A wire with three sharp bends

A hard-walled strip of width 1 has mitred corners. Its centre line comes from infinity, turns 90° left at A, runs 2.5, turns 105° right at B, runs 1.5, turns 60° left at C, and goes on for ever. Bound the eigenvalues λₙ of −∇² below the continuum's edge π².

Bounds are rounded outwards (lower ones down, upper ones up). Gaps and binding energies come from the printed numbers.

Let the two leads start 1/4 beyond the first and last inner corners. Cut each lead off. A hard wall at the cut raises the levels. A Robin wall with the coefficient κ = √(t − ε), where t is that lead's threshold, can only lower any level that lies below the energy ε. With ε at the edge, finite elements (Lehmann–Goerisch from below, Ritz from above) bracket the count:

lead kept, in widths | Robin levels ≥ | hard levels ≤ | count | time
0 | 8.376, 8.885, 10.54 | 8.660, 10.52 | 1 to 2 | 0.5 s
1/2 | 8.481, 9.115, 10.30 | 8.569, 9.710, 11.68 | 2 | 0.3 s
3/2 | 8.519, 9.262, 10.09 | 8.530, 9.377, 10.72 | 2 | 0.3 s

Putting ε at each level gives the lower bounds below, and trial tails that decay at the rate κ give the upper ones. Binding is the edge minus the upper bound.

n | κ | lower | upper | binding/edge | gap/binding
1 | 1.159 | 8.52423 | 8.52509 | 13.6% | 0.064%
2 | 0.7458 | 9.3117 | 9.3130 | 5.64% | 0.23%

So exactly two levels lie below the edge. By the same method, a lone bend has its lowest level in [9.7195, 9.7199] at 60°, [9.1690, 9.1702] at 90° and [8.6429, 8.6454] at 105°. So by the upper bounds λ₁ binds 1.10 times as strongly as the sharpest bend alone. The table gives the trial probabilities (uncertified).

n | AB | BC | both ends
1 | 48.2% | 43.1% | 8.7%
2 | 35.8% | 8.2% | 56.0%